Ground-state bootstrap of a Kerr oscillator and one linear mode with three-photon driving

Bosonic modes a and b have, with no cut-off on the number of quanta,
  H = a†²a² + a†a − 0.5(a†³ + a³) + b†b + 0.25(a†b† + ab).
Bound its lowest eigenvalue E₀ on both sides.

Bounds, including derived ones, are rounded outwards (lower ones down, upper ones up). Widths and growth factors come from the printed numbers, and keep two significant digits.

H conserves a†a − b†b modulo 3. Means are taken in a ground state, averaged over all phase rotations that fix H and complex conjugation, so they are real. The equations of motion are
  [a, H] = 2a†a² − 1.5a†² + a + 0.25b†
  [b, H] = 0.25a† + b
Stationarity, ⟨[O, H]⟩ = 0, gives
  O = ab: 2⟨a†a²b⟩ − 1.5⟨b†a²⟩ + 0.25⟨a†a⟩ + 2⟨ab⟩ + 0.25⟨b†b⟩ + 0.25 = 0
  O = a³: 6⟨a†a⁴⟩ − 4.5⟨a†²a²⟩ + 9⟨a³⟩ + 0.75⟨b†a²⟩ − 9⟨a†a⟩ − 3 = 0
No operator lowers the ground energy, so ⟨O†[H, O]⟩ ≥ 0:
  O = a: −2⟨a†²a²⟩ + 1.5⟨a³⟩ − ⟨a†a⟩ − 0.25⟨ab⟩ ≥ 0
  O = a†: 2⟨a†²a²⟩ − 1.5⟨a³⟩ + 5⟨a†a⟩ + 0.25⟨ab⟩ + 1 ≥ 0
  O = b: −0.25⟨ab⟩ − ⟨b†b⟩ ≥ 0
  O = b†: 0.25⟨ab⟩ + ⟨b†b⟩ + 1 ≥ 0
  O = a†a: 4.5⟨a³⟩ − 0.25⟨ab⟩ ≥ 0
  O = a†b: 2⟨a†²b†a²b⟩ − 1.5⟨b†a³b⟩ − 0.25⟨a†a²b⟩ + 4⟨a†b†ab⟩ + 0.25⟨b†ab²⟩ − 0.5⟨ab⟩ ≥ 0

For a short certificate, H equals −0.227 + Σ v†Gv, where the positive pivots of G's Gaussian elimination show that it is a sum of squares:
  v = (a², b, a†), G = [0.98, 0.018, −0.38; 0.018, 0.983, 0.14; −0.38, 0.14, 0.17], pivots ≈ 0.98, 0.98, 6.7×10⁻⁴
    v†Gv = 0.98a†²a² − 0.38(a†³ + a³) + 0.018(a†²b + b†a²) + 0.17a†a + 0.14(a†b† + ab) + 0.983b†b + 0.17
  v = (b†, a†², a), G = [0.017, −0.018, 0.11; −0.018, 0.02, −0.12; 0.11, −0.12, 0.75], pivots ≈ 0.017, 9.4×10⁻⁴, 0.025
    v†Gv = 0.02a†²a² − 0.12(a†³ + a³) − 0.018(a†²b + b†a²) + 0.83a†a + 0.11(a†b† + ab) + 0.017b†b + 0.057
So E₀ ≥ −0.227.

By themselves, squares O†O with O above weight 2 add nothing, since their leading terms can't cancel. They count in the rows that impose both ⟨O†O⟩ ≥ 0 and ⟨O†[H, O]⟩ ≥ 0. The weights are 1 for a and 2 for b. The table has the least and greatest ⟨H⟩ that the constraints allow, for all O up to a weight, from exactly checked semidefinite duals. The width between them is relative to 0.218, the best upper bound's gain over the best coherent state, whose energy is about 0.

constraints | free moments | lower | upper | width | seconds
squares only | 6 | −0.2233 | none | — | 0.02
both, weight 2 | 7 | −0.2233 | −0.127 | 0.44 | 0.05
both, weight 3 | 15 | −0.2226 | −0.136 | 0.40 | 0.4
both, weight 4 | 26 | −0.2180616 | −0.218018 | 2.0×10⁻⁴ | 0.2
both, weight 5 | 41 | −0.218055932 | −0.218055915 | 7.8×10⁻⁸ | 0.6

A trial state with 30 oscillator states a mode gives E₀ ≤ −0.218055929. With constraints left out at weight 4, each bound's distance from the opposite end of the best interval, [−0.218055932, −0.218055929], grows by the factor in brackets:

restriction | lower | upper
O above weight 2 only annihilates | −0.2233 (×920) | −0.131 (×2300)
O above weight 2 has at most one creation operator | −0.218126 (×12) | −0.2160 (×54)
no O above weight 2 mixes modes | −0.21842 (×64) | −0.200 (×480)
⟨O†O⟩ only to weight 3 | −0.21899 (×160) | −0.2107 (×190)

With ⟨H⟩ at most the trial state's energy, the constraints bound other means, beside uncertified values.

mean of | certified at weight 4 | an optimum with squares only
a†a | [0.09005, 0.09009] | 0.093
b†b | [0.02137, 0.02140] | 0.024
a†²a² | [0.15278, 0.15280] | 0.16
a†b† + ab | [−0.30280, −0.30272] | −0.32
a†b†ab | [0.02401, 0.02403] | not fixed

The vacuum gives E₀ ≤ 0. On the Fock states |0, 0⟩, |1, 1⟩, |3, 0⟩, |4, 1⟩, |6, 0⟩,
  H = [0, 0.25, −0.5√6, 0, 0; 0.25, 2, 0, −√6, 0; −0.5√6, 0, 9, 0.5, −√30; 0, −√6, 0.5, 17, 0; 0, 0, −√30, 0, 36],
and the vector (1, −0.14, 0.15, −0.02, 0.02) gives E₀ ≤ −0.2148. The ratio ⟨a†²a²⟩/⟨a†a⟩² is in [18.824, 18.844], so the quanta are bunched. The covariance of a†a and b†b is positive, in [0.02208, 0.02211].